A donor near a hard surface in a strong magnetic field

A unit charge sits at the origin, and the electron is kept to 0.5 < z by a hard wall, with no image forces. In effective atomic units the nonrelativistic electron has H = ½(p + A)² − 5000 − 1/r, with A = 5000(−y, x, 0), so B = 10000, and the lowest Landau level is at 0. In the 3D continuum, enclose E, the second level with L_z = 0.

Bounds, including those on constants and percentages, are rounded outwards (lower ones down, upper ones up), as are the least and greatest depths. Gaps and percentages come from the printed numbers.

Since 1/r ≤ 1/z, one-dimensional hydrogen gives E ≥ −1/8.

The Landau level n costs 10000n. Let Vₙ(z) be the attraction's element between levels 0 and n. A unit charge at the origin has V₀ = √5000·g, with ζ = √5000·|z| and g = √π exp(ζ²) erfc ζ. That peaks at √(5000π) ≤ 125.4, where (Vₙ/V₀)² = 1/4, 9/64 and 25/256 for n = 1, 2, 3, and falls as 1/|z| − 0.0001/|z|³. On n ≥ 1, a computed matrix norm gives 1/r ≤ 1.61n√B, so the attraction uses at most 1.61/√10000 ≤ 0.017 of those levels' cost. Completing the square on them puts E between the second levels of the 1D wells V₀ and
  W = V₀ + Y/0.983,  Y = Σ Vₙχₙ over all n ≥ 1.
Freezing z gives χₙ = Vₙ/(10000n), and Schur's test allows the smoothed χₙ = (10000n + ½p_z²)⁻¹Vₙ, taken on the whole line. The table's Y is summed from unrounded Vₙ.
z | axial attraction | V₀ | V₁ | V₂ | frozen Y | smoothed Y
0.5 | 2.00 | 2.00 | 7.98e-4 | 9.5e-7 | 6.4e-11 | 6.4e-11
0.5025 | 1.99 | 1.99 | 7.86e-4 | 9.3e-7 | 6.2e-11 | 6.2e-11
0.505 | 1.98 | 1.98 | 7.75e-4 | 9.1e-7 | 6.0e-11 | 6.0e-11
0.51 | 1.96 | 1.96 | 7.52e-4 | 8.6e-7 | 5.7e-11 | 5.7e-11
0.52 | 1.92 | 1.92 | 7.10e-4 | 7.8e-7 | 5.0e-11 | 5.0e-11
0.55 | 1.82 | 1.82 | 6.00e-4 | 5.9e-7 | 3.6e-11 | 3.6e-11
0.7 | 1.43 | 1.43 | 2.91e-4 | 1.8e-7 | 8.5e-12 | 8.5e-12

The nodes of u″ = −q²u, q² = 2(depth + ε), count the levels below ε. Take ε = −0.1068 with the frozen W's greatest depth in each step, and ε = −0.068 with V₀'s least. Start from u(0.5) = 0, and carry q and u′/u unrounded.
z | greatest | q | final u′/u | least | q | final u′/u
0.5 to 1 | 2 | 1.95 | 1.33 | 0.999 | 1.36 | 1.68
1 to 1.3 | 1.01 | 1.34 | 0.529 | 0.767 | 1.18 | 0.814
1.3 to 1.6 | 0.771 | 1.15 | 0.0978 | 0.624 | 1.05 | 0.374
1.6 to 2 | 0.627 | 1.02 | −0.329 | 0.499 | 0.928 | 0.0107
2 to 2.5 | 0.502 | 0.889 | −0.914 | 0.399 | 0.814 | −0.338
2.5 to 3 | 0.401 | 0.767 | −2.36 | 0.332 | 0.727 | −0.746
3 to 5 | 0.334 | 0.674 | 0.369 (after a node) | 0.199 | 0.512 | 1.14 (after a node)
5 to 6.3 | 0.201 | 0.434 | 0.0614 | 0.158 | 0.424 | 0.331
6.3 to 7.2 | 0.159 | 0.323 | −0.0334 | 0.138 | 0.374 | 0.153
7.2 to 8 | 0.14 | 0.258 | −0.0897 | 0.124 | 0.335 | 0.0542
8 to 8.9 | 0.126 | 0.196 | −0.136 | 0.112 | 0.297 | −0.0257
8.9 to 10.1 | 0.113 | 0.111 | −0.180 | 0.0989 | 0.249 | −0.105
10.1 to 12 | 0.0993 | 0.122i | −0.229 | 0.0831 | 0.174 | −0.208
12 to 14 | 0.0834 | 0.216i | −0.248 | 0.0713 | 0.0812 | −0.383
Beyond 14 the depths 0.0716 and 0 add a node if u′/u < −0.265 and −0.369. With 1 and 2 nodes, −0.1068 ≤ E ≤ −0.068.

With fine steps, and χ₁ to χ_N smoothed and used in the trial f(z)(|0⟩ + Σχₙ|n⟩):
N | lower | upper | gap/binding | seconds
0 | −0.084159 | −0.084146 | 0.015% | 0.1
1 | −0.084159 | −0.084146 | 0.015% | 0.1
Relative gaps use the electron's binding energy at the best upper bound, 0.084146. The adiabatic approximation, which keeps V₀ alone, has its level between −0.084159 and −0.084146. So the fine steps account for a gap of at most 0.016%, and that approximation misses at most 0.016% of the binding. The binding energy is overstated 1.49 times by 1/r ≤ 1/z.

The adiabatic state has ⟨V₀⟩ ≈ 0.148, ⟨z⟩ ≈ 8.9 and √⟨z²⟩ ≈ 9.57 (uncertified), and rms distance from the axis √(2/10000) ≈ 0.0141.

Varying L_z:
L_z | lower | upper
0 | −0.084159 | −0.084146
−1 | −0.084157 | −0.084144
−2 | −0.084155 | −0.084142
−3 | −0.084152 | −0.084139
−4 | −0.084150 | −0.084137
−5 | −0.084148 | −0.084135